The ground-state spin of Fe₇V as a sulfide-bridged trigonal prism with both ends capped

Sites 1, 2, 5 are Fe²⁺ (s = 2); sites 3, 4, 6, 7 are Fe³⁺ (s = 5/2); site 8 is V³⁺ (s = 1). H = Σ J Sᵢ·Sⱼ over 15 bonds (model values, cm⁻¹):
J = 300 on 3–4, 6–7, 6–8, 7–8
J = 200 on 1–3, 1–4, 2–3, 2–4, 5–6, 5–7, 5–8
J = 150 on 3–6, 4–7
J = 100 on 1–2
J = 50 on 2–5
Without diagonalizing, which total spin from 0 to 17 has the least energy E(S)? M is the total Sᶻ.

Bounds are rounded outwards (lower ones down, upper ones up). Differences and the percentage come from the printed bounds.

Lieb–Mattis fails on the loop 1–2–3–1, with its 3 antiferromagnetic bonds. A best collinear state turns 2, 4, 6, 8 down and frustrates 1–3, 2–4, 5–7, 6–8, for an energy −14125 + 2×3750 = −6625 and |M| = 1.

S(A) sums the spins on the sites A, and a ⊗ b → c gives the sizes of two spins and of their sum. In a coupled state Sᵢ acts as gᵢS(A) (projection theorem), with g = 1 at first. Joining A to B adds the energy K times the product S(A)·S(B), where K = Σ J gᵢgⱼ over the bonds between them:
  Align S(3,7) to 5: g = 1/2.
  Align S(4,6) to 5: g = 1/2.
  S₅ with S₈, 2 ⊗ 1 → 1: product (2 − 6 − 2)/2 = −3, K = 200, energy −600; g scales by (6 − 3)/2 = 3/2 and −1/2.
  S(3,7) with S(4,6), 5 ⊗ 5 → 0: product (0 − 30 − 30)/2 = −30, K = 2×300×(1/2)×(1/2) + 2×150×(1/2)×(1/2) = 225, energy −6750.
  S₁ with S(5,8), 2 ⊗ 1 → 3: product (12 − 6 − 2)/2 = 2, K = 0, energy 0; g scales by (6 + 2)/12 = 2/3 and 1/3.
  S(1,5,8) with S₂, 3 ⊗ 2 → 1: product (2 − 12 − 6)/2 = −8, K = 100×(2/3) + 50×(1/2) = 275/3, energy −2200/3.
So min E ≤ −600 − 6750 − 2200/3 = −24250/3, with S = 1 carried by S(1,2,5,8). A matrix-product state certifies E(1) ≤ −8414.1. Any sector with a lower bound above that is out.

Split H − 620M into solvable pieces, whose minima add up to a lower bound. M′ is a piece's own M:
  −60 S₁·S₂ is least at 2 ⊗ 2 → 4: 60×(−4) = −240
  50 S₂·S₅ − 100M′ is least at 2 ⊗ 2 → 1: 50×(−5) − 100×1 = −350
  120 S₃·S₆ is least at 5/2 ⊗ 5/2 → 0: 120×(−8.75) = −1050; likewise S₄·S₇
  30 S₃·S(4,6) is least at 5/2 ⊗ 5 → 5/2: 30×(−15) = −450; likewise S₄·S(3,7)
  20 S(1,3,4)² − 100M′ is least at spin 2: 20×6 − 100×2 = −80
  20 S(2,3,4)² − 40M′ is least at spin 0: 20×0 − 40×0 = 0
  50 S(6,7,8)² − 100M′ is least at spin 0: 50×0 − 100×0 = 0
  80 S(1,2,3,4)² − 480M′ is least at spin 2: 80×6 − 480×2 = −480
  100 S(5,6,7,8)² − 520M′ is least at spin 2: 100×6 − 520×2 = −440
Bonds in several pieces get their full J: 160 − 60 = 100 on 1–2; 160 + 40 = 200 on 1–3, 2–3; 160 + 2×40 + 2×30 = 300 on 3–4; 120 + 30 = 150 on 3–6; 200 + 100 = 300 on 6–7, 6–8 (and bonds equivalent by symmetry). The pieces' fields total 480 + 100 = 580 on 1; 480 + 100 + 40 = 620 on 2, 3, 4; 520 + 100 = 620 on 5, 6, 7, 8. The field missing on single spins costs at most 40×2 = 80. Subtract the squares' s(s+1) terms, 6825. The sum is −240 − 350 − 2×1050 − 2×450 − 80 − 480 − 440 − 80 − 6825 = −11495, so at M = S, E(S) ≥ −11495 + 620S. That reaches −8414.1 at S ≈ 4.97, and excludes S ≥ 5.

A moment bound minimizes ⟨H⟩ requiring only ⟨O†O⟩ ≥ 0 for spin polynomials O of a given degree (at degree 3, scalars and vectors on connected sites), and that S² acts as S(S+1) in the moments used. Optimality adds two facts about a sector's lowest state: ⟨[H, Sᵢ·Sⱼ×Sₖ]⟩ = 0, and ⟨[O, [H, O]]⟩ ≥ 0 for O = Σ c Sᵢ·Sⱼ. Certified bounds on E(S) (costs are for S = 1), with a dash where one wasn't run:
S | multiplets | degree 1 (18 moments, <0.1 s) ≥ | degree 2 (244, 0.3 s) ≥ | + optimality (244, 0.8 s) ≥ | + degree 3 (1499, 5 s) ≥ | trial ≤
0 | 1090 | −9768.8 | −8542.5 | −8495.1 | −8383.1 | −8376.3
1 | 3121 | −9842.5 | −8605.2 | −8545.2 | −8425.7 | −8414.1
2 | 4735 | −9684.9 | −8464.1 | −8414.1 | −8298.1 | −8273.4
3 | 5750 | −9432.0 | −8216.8 | – | – | –
4 | 6104 | −9077.8 | −7862.2 | – | – | –
5 | 5855 | −8617.2 | −7393.7 | – | – | –
The spins not listed are already excluded.

Degree 1 removes none; degree 2 removes S = 3 and 4; optimality removes none; degree 3 removes S = 0 and 2. E(1) is enclosed to 11.6 cm⁻¹ (0.14% of 8414.1). So the ground state has S = 1, as the collinear state suggests. The lowest level of another spin lies between −8383.1 + 8414.1 = 31 and −8376.3 + 8425.7 = 49.4 cm⁻¹ higher.

Uncertified mean ⟨Sᶻᵢ⟩ at M = S = 1 in the last relaxation (trial state in brackets): 1.35 (1.35) on {1}, 0.94 (1.01) on {2}, −0.60 (−0.61) on {3,4}, −0.74 (−0.86) on {5}, 0.52 (0.57) on {6,7}, −0.39 (−0.42) on {8}.